N-representability conditions along a potential curve: starting from 8 electrons in 6 orbitals of the molecule CC=NSOC

We compare three geometries.
A. The molecule C₃H₇NOS (SMILES CC=NSOC, with its heavy atoms numbered from the left). Bond lengths in Å: C2–N 1.26; C2–H10 1.09.
B. The molecule C₃H₇NOS, with its C2–H10 bond stretched from 1.09 to 1.55 Å. Bond lengths in Å: C2–N 1.26.
C. The molecule C₃H₇NOS, with its C2–H10 bond stretched from 1.09 to 2.20 Å. Bond lengths in Å: C2–N 1.26.

We keep 8 electrons in 6 atom-centred combinations of RHF/6-31G orbitals, and freeze the other 48. They are 1 = sp(N), 2 = p(C2), 3 = p(N), 4 = p(S), 5 = sp(C2→H10), 6 = s(H10).

H = Σ h_pq E_pq + ½ Σ (pq|rs)(E_pq E_rs − δ_qr E_ps), where E_pq = a_p†a_q + b_p†b_q, and a and b annihilate up and down electrons. Our bounds are for this finite model, defined by these rounded integrals, with h_pq = h_qp, (pq|rs) = (qp|rs) = (rs|pq) and all others zero. Repulsion integrals under 2 were replaced by their mean field. All energies are in millihartree. H leaves out the nuclear repulsion and the frozen electrons' energy, which change with the geometry, so only the gaps can be compared between geometries. Each integral is given at A/B/C.
h11 = −3270/−3250/−3238, h22 = −2688/−2573/−2466, h33 = −3248/−3210/−3168, h44 = −2283/−2272/−2253, h55 = −2894/−2730/−2554, h66 = −2248/−2048/−1774, h12 = 1/1/1, h14 = −3/−3/−3, h15 = 108/113/129, h16 = −13/−12/−9, h23 = −115/−121/−127, h24 = −5/−3/0, h25 = 1/1/1, h26 = 0/0/1, h34 = −105/−105/−105, h35 = 0/1/1, h56 = −412/−177/−37
(11|11) = 736/746/764, (11|22) = 312/313/314, (11|33) = 631/635/642, (11|44) = 279/278/277, (11|55) = 301/296/295, (11|66) = 214/190/164, (22|22) = 617/620/624, (22|33) = 353/353/353, (22|44) = 187/187/187, (22|55) = 622/586/554, (22|66) = 376/305/238, (33|33) = 733/733/734, (33|44) = 288/288/288, (33|55) = 337/330/329, (33|66) = 236/207/177, (44|44) = 494/495/495, (44|55) = 188/188/189, (44|66) = 167/158/144, (55|55) = 827/738/655, (55|66) = 500/393/293, (66|66) = 811/702/610
(13|13) = 65/66/69, (14|14) = 2/2/2, (15|15) = 3/2/2, (23|23) = 6/6/5, (25|25) = 72/60/47, (26|26) = 4/2/0, (34|34) = 3/3/3, (35|35) = 2/2/3, (56|56) = 14/10/8
(11|15) = 0/0/−4, (11|16) = −3/−3/−7, (11|23) = −16/−16/−16, (11|24) = 2/2/2, (11|34) = −3/−3/−3, (11|56) = −8/−9/−12, (22|15) = 5/2/0, (22|16) = −5/−4/−3, (22|23) = −10/−9/−8, (22|24) = 5/5/4, (22|56) = −11/−16/−19, (33|15) = −3/−4/−6, (33|16) = −4/−4/−6, (33|23) = −16/−15/−15, (33|24) = 3/3/3, (33|34) = −3/−3/−3, (33|56) = −8/−10/−14, (44|16) = 0/2/2, (44|56) = 0/0/−2, (55|15) = 12/7/5, (55|16) = −8/−7/−4, (55|23) = −16/−13/−11, (55|24) = 6/5/4, (55|56) = 2/−10/−15, (66|15) = 5/4/5, (66|16) = −15/−15/−13, (66|23) = −6/−4/−2, (66|24) = 2/2/0, (66|56) = 22/0/−8
(12|13) = −4/−4/−4, (13|14) = 0/0/−2, (13|25) = 2/2/0, (13|35) = −3/−5/−8, (13|36) = 0/2/2, (15|23) = −2/−2/−2, (25|26) = 4/2/0, (25|35) = −6/−5/−4

We want one set of conditions that bounds the energy E of the lowest singlet well at all three geometries. Which are needed where? The variational 2-RDM (two-electron reduced density matrix) lower bound, or bootstrap, is a semidefinite program. Its unknowns are the one- and two-body moments (expectation values), and it minimizes ⟨H⟩ under conditions that the true state meets. The moments that it finds, the minimizer, need not be those of any state. They can be taken real, and averaged over spin rotations. We start with the sum rules ⟨N⟩ = 8, ⟨E_pq N⟩ = 8⟨E_pq⟩ and ⟨S²⟩ = 0, and with ⟨O†O⟩ ≥ 0 for every O that removes two electrons (the P condition), adds two (Q) or moves one (G). At each step we try further conditions, going on to larger ones, up to a limit, if none gains much. We shortlist them by their results, and from that list keep the cheapest that lowers the largest gap at least two thirds as much as the best.

For orbital 1, say, α1 = a1†a1, β1 = b1†b1, α1′ = 1 − α1, n1 = E11, m1 = 2 − n1, q1 = n1 − 1, S1 is its spin, and z1 and s1 project on zero and single occupation. Numbers are computed in floating point unless they are called proved. Proved bounds are rounded outwards. Unproved energies and gains can be off by 1 in their last digit, as we round them so that they add up. Working uses the printed numbers, an expectation value given without working uses the unrounded moments, and a 0 may be a small number rounded.

The upper bounds come from trial states. Their main configurations are given as the number of electrons in each orbital, with their weights rounded down.
At A, the lowest singlet eigenvector is at −13970.042, with 211211 35.5%, 211220 15.9%, 202211 10.9%, 211202 9.4%, 202220 5.7%, 220211 5.2%.
At B, the lowest singlet eigenvector is at −13294.598, with 211211 38.5%, 202211 12.3%, 211220 10.3%, 211202 8.8%, 220211 5.4%, 202220 4.2%.
At C, the lowest singlet eigenvector is at −12719.351, with 211211 42.3%, 202211 14.2%, 211202 6.8%, 220211 5.7%, 211220 4.6%, 102221 4.3%.

Step 1. P, Q and G leave gaps of 1.986, 2.766 and 3.359.

We look at A. We show a few of the moments, rounded, in units of 10⁻⁵. We mostly pick ones that differ a lot from the trial state's, or that a test below depends on.
moment | meaning | trial state | minimizer
s5 | sp(C2→H10) singly occupied | 57420 | 57934
s6 | s(H10) singly occupied | 58177 | 58685
S2·S5 | spin correlation of p(C2) and sp(C2→H10) | 1808 | 2549
S3·S5 | spin correlation of p(N) and sp(C2→H10) | −1730 | −2459
S3·S6 | spin correlation of p(N) and s(H10) | 1563 | 2371
E31² | a pair from sp(N) to p(N) | −1332 | −1558
E52E53 | electrons from p(C2) to sp(C2→H10) and from p(N) to sp(C2→H10) | 762 | 1923
Against the trial state, the minimizer changes the terms of H that move no electrons by −3.51. Among the others, it saves most on moving a pair from sp(N) to p(N) (−0.15), then two electrons from p(C2) and p(N) to sp(C2→H10) (−0.14), then an electron from sp(N) to sp(C2→H10) (−0.14).

To find the numbered tests, we scan thousands of simple inequalities at the minimizer, and pick a few that it breaks, favouring short ones with a large estimated gain.

(1) X = q5 + q6, the electrons in sp(C2→H10) and s(H10) less 2, takes integer values, so X² ≥ X.
⟨X⟩ = ⟨q5 + q6⟩ = 12750 + (−9448) = 3302
⟨X²⟩ = ⟨2 − s5 − s6 + 2 q5q6⟩ = 200000 − 57934 − 58685 + 2(−40066) = 3249
⟨½X(X − 1)⟩ = ½(3249) − ½(3302) = −26.5, which is impossible. The trial state gives 85.

We look at B. The unit is now 10⁻⁴.
moment | meaning | trial state | minimizer
S2·S3 | spin correlation of p(C2) and p(N) | −4594 | −4632
S2·S5 | spin correlation of p(C2) and sp(C2→H10) | 282 | 396
S3·S5 | spin correlation of p(N) and sp(C2→H10) | −277 | −379
S3·S6 | spin correlation of p(N) and s(H10) | 240 | 360
E31² | a pair from sp(N) to p(N) | −126 | −172
Against the trial state, the minimizer changes the terms of H that move no electrons by −4.20. Among the others, it saves most on moving a pair from sp(N) to p(N) (−0.30), then an electron from sp(N) to sp(C2→H10) (−0.25), then a pair from p(C2) to sp(C2→H10) (−0.21).

Erdahl's T2 condition is ⟨O†O + OO†⟩ ≥ 0 for any sum O of products of a creator followed by two annihilators. The three-body terms cancel.
(2) This tests the spins and occupations of p(C2), p(N) and p(S) with the T2 operators u = b3†a2a3, v = b4†a2a4 and w = b5†a2a5, writing (u,v) for ⟨u†v + vu†⟩.
(u,u) = ⟨α2α3β3′ + α2′α3′β3⟩ = ⟨β3 + α2α3 − α2β3 − α3β3⟩ = 5951 + 424 − 3512 − 2745 = 118
(v,v) = ⟨α2α4β4′ + α2′α4′β4⟩ = ⟨α4′ − α2α4′ + α2β4′ − α4′β4′⟩ = 410 − 410 + 118 − 4 = 114
(w,w) = ⟨α2α5β5′ + α2′α5′β5⟩ = ⟨β5 + α2α5 − α2β5 − α5β5⟩ = 5381 + 2443 − 2179 − 2153 = 3492
(u,v) = ⟨−a3†b4†b3a4⟩ = −113
(u,w) = ⟨−a3†b5†b3a5⟩ = −252
(v,w) = ⟨−a4†b5†b4a5⟩ = −18
For O = 14u + 13v + w, (O,O) = 196(118) + 169(114) + 3492 + 364(−113) + 28(−252) + 26(−18) = −2770, which is impossible. The trial state gives 1276.

We look at C.
moment | meaning | trial state | minimizer
m1q5 | holes in sp(N) times excess electrons in sp(C2→H10) | 959 | 981
S2·S3 | spin correlation of p(C2) and p(N) | −4498 | −4552
S2·S5 | spin correlation of p(C2) and sp(C2→H10) | 366 | 522
S3·S6 | spin correlation of p(N) and s(H10) | 309 | 467
E51 | an electron from sp(N) to sp(C2→H10) | −3485 | −3501
Against the trial state, the minimizer changes the terms of H that move no electrons by −4.83. Among the others, it saves most on moving an electron from sp(N) to sp(C2→H10) (−0.46), then a pair from sp(N) to p(N) (−0.36), then a pair from p(C2) to sp(C2→H10) (−0.28).

(3) This tests the amplitude for moving an electron from p(S) to p(N) with the T2 operators u = a5†a2a3, v = a5†a2a4 and w = b5†b2a3.
(u,u) = ⟨α2α3α5′ + α2′α3′α5⟩ = ⟨α5 + α2α3 − α2α5 − α3α5⟩ = 5321 + 393 − 2341 − 3178 = 195
(v,v) = ⟨α2α4α5′ + α2′α4′α5⟩ = ⟨α2 − α2α4′ − α2α5 + α4′α5⟩ = 4313 − 374 − 2341 + 187 = 1785
(w,w) = ⟨β2α3β5′ + β2′α3′β5⟩ = ⟨β5 + β2α3 − β2β5 − α3β5⟩ = 5321 + 3428 − 2341 − 3512 = 2896
(u,v) = ⟨a3†a4α2 − a3†a4α5⟩ = 1196 − 628 = 568
(u,w) = ⟨a2†b5†b2a5⟩ = −348
(v,w) = 0
For O = 10u − 3v + w, (O,O) = 100(195) + 9(1785) + 2896 − 60(568) + 20(−348) − 6(0) = −2579, which is impossible. The trial state gives 2117.

(4) X = m1 − q5 − q6, or 4 less the electrons in sp(N), sp(C2→H10) and s(H10), takes integer values, so X² ≥ X.
⟨X⟩ = ⟨m1 − q5 − q6⟩ = 38
⟨X²⟩ = ⟨2 + m1 + 2 z1 − s5 − s6 − 2 m1q5 − 2 m1q6 + 2 q5q6⟩ = 23
⟨½X(X − 1)⟩ = ½(23) − ½(38) = −7.5, which is impossible. The trial state gives 8.6. Mixing in 7.5/16.1 ≈ 47% of the trial state would repair it, so alone it can close at most that much of the gap.

T2′ extends T2 by letting each of its two squares add its own single annihilators, on any of the same orbitals, to O. Three sets in braces give the orbitals for each of O's three factors. Doublet or quartet limits O to that spin. We can ask that a few orbitals have a positive reduced density matrix, with only the electron numbers and spins that the other orbitals can complete. Its higher moments are new unknowns, shared with any other condition on those orbitals.
A condition's cost is its number of Lagrange multipliers: one for an equation or inequality, and r(r + 1)/2 for each spin block with r rows, which makes 2034 for P, Q and G. Its gain is the rise in the bound when we add it and solve again.
To search for good orbitals for a type of condition, we estimate the gains of many choices at one geometry, solve with up to three of the most promising, and list the best at that geometry. Other candidates may just take the orbitals of a numbered test. In all we solve with 20 conditions, and list 13.
condition | cost | gain at A | gain at B | gain at C | largest gap
(4) alone | 1 | 0.000 | 0.008 | 0.035 | 3.324
(2) with any coefficients | 6 | 0.243 | 0.412 | 0.433 | 2.926
(3) with any coefficients | 6 | 0.010 | 0.148 | 0.299 | 3.060
T2 on {5}†{2}{3,4} | 13 | 0.056 | 0.222 | 0.361 | 2.998
density matrix of {5,6} | 15 | 0.013 | 0.032 | 0.007 | 3.352
(1) for every choice of orbitals | 15 | 0.013 | 0.032 | 0.043 | 3.316
T2 on {5,6}†{2}{5,6} | 46 | 0.231 | 0.144 | 0.034 | 3.325
density matrix of {1,5,6} | 91 | 0.309 | 0.390 | 0.386 | 2.973
density matrix of {2,5,6} | 91 | 0.799 | 0.957 | 0.750 | 2.609
T2′ on {5,6}†{2}{5,6} | 115 | 0.234 | 0.147 | 0.036 | 3.323
quartet T2 on {1,2,3,5,6}†{1,6}{5,6} | 120 | 0.139 | 0.327 | 0.476 | 2.883
T2 on {2,3,4}†{6}{1,5,6} | 141 | 0.828 | 1.155 | 1.062 | 2.297
T2′ on {2,3}†{6}{1,5} | 181 | 0.502 | 0.738 | 0.734 | 2.625
We keep the density matrix of {2,5,6}, and the gaps become 1.187, 1.809 and 2.609.

Step 2. The largest gap is at C.
moment | meaning | trial state | minimizer
q2 | excess electrons in p(C2) | −1418 | −1367
s2 | p(C2) singly occupied | 6581 | 6658
S2·S6 | spin correlation of p(C2) and s(H10) | −384 | −516
S3·S6 | spin correlation of p(N) and s(H10) | 309 | 423
E51 | an electron from sp(N) to sp(C2→H10) | −3485 | −3534

(5) X = q2 + q3, the electrons in p(C2) and p(N) less 2, takes integer values, so X² ≥ X.
⟨X⟩ = ⟨q2 + q3⟩ = −1367 + 2174 = 807
⟨X²⟩ = ⟨2 − s2 − s3 + 2 q2q3⟩ = 20000 − 6658 − 6281 + 2(−3145) = 771
⟨½X(X − 1)⟩ = ½(771) − ½(807) = −18, which is impossible. The trial state gives 12.1.

T1 is like T2, but for products of three annihilators. Braces limit O to some orbitals.
We solve with 22 conditions, and list 11.
condition | cost | gain at A | gain at B | gain at C | largest gap
density matrix of {2,3} | 15 | 0.001 | 0.076 | 0.114 | 2.495
(5) for every choice of orbitals | 15 | 0.001 | 0.076 | 0.114 | 2.495
density matrix of {1,2} | 15 | 0.000 | 0.000 | 0.000 | 2.609
T1 on {1,5,6} | 37 | 0.163 | 0.154 | 0.111 | 2.498
T2 on {1,5,6}†{2}{2,3} | 51 | 0.000 | 0.000 | 0.005 | 2.604
T2′ on {1,2} | 81 | 0.000 | 0.000 | 0.000 | 2.609
density matrix of {2,3,5} | 91 | 0.652 | 0.702 | 0.654 | 1.955
T1 on {2,6}{2,3,5}{3,5,6} | 181 | 0.020 | 0.014 | 0.000 | 2.609
T1 on {1,2,5,6} | 220 | 0.258 | 0.201 | 0.126 | 2.483
T2 on {2,3,4}†{1,5,6}{1,5,6} | 423 | 0.329 | 0.575 | 0.782 | 1.827
quartet T2 on {1,2,3,5,6}†{1,5,6}{2,5,6} | 465 | 0.376 | 0.634 | 0.756 | 1.853
We keep the density matrix of {2,3,5}, and the gaps become 0.535, 1.107 and 1.955.

Step 3. The largest gap is at C. The unit is now 10⁻⁵.
moment | meaning | trial state | minimizer
m1 | holes in sp(N) | 14443 | 15113
q2q6 | excess electrons in p(C2) times excess electrons in s(H10) | −103 | 193
S1·S5 | spin correlation of sp(N) and sp(C2→H10) | −3505 | −3976
S2·S6 | spin correlation of p(C2) and s(H10) | −3840 | −4102
E51 | an electron from sp(N) to sp(C2→H10) | −34849 | −35395

(6) This tests the amplitude for moving an electron from p(S) to p(N) with the T2 operators u = b6†a2a3 and v = b6†a2a4.
(u,u) = ⟨α2α3β6′ + α2′α3′β6⟩ = ⟨β6 + α2α3 − α2β6 − α3β6⟩ = 54213 + 4018 − 25016 − 31917 = 1298
(v,v) = ⟨α2α4β6′ + α2′α4′β6⟩ = ⟨α2 − α2α4′ − α2β6 + α4′β6⟩ = 42988 − 3760 − 25016 + 2405 = 16617
(u,v) = ⟨a3†a4α2 − a3†a4β6⟩ = 11957 − 7223 = 4734
For O = 7u − 2v, (O,O) = 49(1298) + 4(16617) − 28(4734) = −2482, which is impossible. The trial state gives 2964. So alone it can close at most 2482/5446 ≈ 46% of the gap.

We solve with 26 conditions, and list 11. From a long list like this one we also drop some at random, but never the best of all at that geometry.
condition | cost | gain at A | gain at B | gain at C | largest gap
(6) alone | 1 | 0.000 | 0.000 | 0.031 | 1.924
T2 on {6}†{2}{3,4} | 13 | 0.000 | 0.000 | 0.031 | 1.924
density matrices of {1,2,3}, {1,2,4} and {1,5,6} | 273 | 0.061 | 0.117 | 0.164 | 1.791
density matrices of {1,2,3}, {1,2,4}, {1,2,5} and {1,5,6} | 364 | 0.069 | 0.184 | 0.475 | 1.480
quartet T2 on {1,2,3,5,6}†{1,5,6}{2,5,6} | 465 | 0.065 | 0.167 | 0.292 | 1.663
T2 on {1,2,3,5}†{1,5}{5,6} | 484 | 0.000 | 0.002 | 0.022 | 1.933
T2′ on {1,5,6}†{5,6}{1,5,6} | 510 | 0.013 | 0.029 | 0.032 | 1.923
T1 on {1,2,3,5,6} | 875 | 0.119 | 0.189 | 0.213 | 1.742
T2′ on {1,2,5,6}†{2,5,6}{1,2,5,6} | 2646 | 0.135 | 0.250 | 0.455 | 1.500
all of T1 | 2695 | 0.312 | 0.482 | 0.686 | 1.269
T2′ on {1,2,5,6} | 2928 | 0.140 | 0.260 | 0.484 | 1.471
We keep the density matrices of {1,2,3}, {1,2,4}, {1,2,5} and {1,5,6}, and the gaps become 0.466, 0.923 and 1.480.

Step 4. The largest gap is at C. The unit is now 10⁻⁴.
moment | meaning | trial state | minimizer
S1·S5 | spin correlation of sp(N) and sp(C2→H10) | −351 | −371
S2·S5 | spin correlation of p(C2) and sp(C2→H10) | 366 | 395
S2·S6 | spin correlation of p(C2) and s(H10) | −384 | −411
E34 | an electron from p(S) to p(N) | 2379 | 2401
E51 | an electron from sp(N) to sp(C2→H10) | −3485 | −3508

We solve with 8 conditions, and list 6.
condition | cost | gain at A | gain at B | gain at C | largest gap
T2 on {1,2,3,4}†{1,5,6}{1,5,6} | 744 | 0.021 | 0.046 | 0.125 | 1.355
quartet T2 on {1,2,5,6}†{1,3,5,6}{2,3,5,6} | 820 | 0.055 | 0.099 | 0.237 | 1.243
T2′ on {2,3,4}†{1,5,6}{1,5,6} | 825 | 0.025 | 0.054 | 0.144 | 1.336
density matrices of {1,2,5,6} and {2,3,5,6} | 1014 | 0.428 | 0.813 | 1.246 | 0.234
density matrices of {1,2,3,5} and {2,3,5,6} | 1014 | 0.284 | 0.663 | 1.178 | 0.302
T2 on {1,3,4,5,6}†{2,5,6}{3,5,6} | 2950 | 0.001 | 0.002 | 0.009 | 1.471
We keep the density matrices of {1,2,5,6} and {2,3,5,6}, and the gaps become 0.038, 0.110 and 0.234.

The non-parallelity error, the largest gap less the smallest, has gone from 1.373 to 0.196. For comparison, P, Q and G would leave 0.254, 0.635 and 1.278 with all of T1 at a cost of 2695, or 0.010, 0.044 and 0.125 with all of T2′ at a cost of 30201.

For the conditions that we kept, the Lagrange multipliers write H as a constant plus terms with nonnegative expectation values (a sum-of-squares certificate, too long to print). Rounding them and the trial states, checking in exact arithmetic and rounding the result outwards proves −13970.081 ≤ E(A) ≤ −13970.041, −13294.709 ≤ E(B) ≤ −13294.598 and −12719.585 ≤ E(C) ≤ −12719.350.
Evaluating the certificate in the trial state shows where the remaining gap at C is, rounded so as to add up: 0.065 in Q, 0.124 in G, 0.002 in the density matrix of {2,3,5}, 0.004 in the density matrices of {1,2,3}, {1,2,4}, {1,2,5} and {1,5,6} and 0.039 in the density matrices of {1,2,5,6} and {2,3,5,6}. The other conditions have under 0.001 each.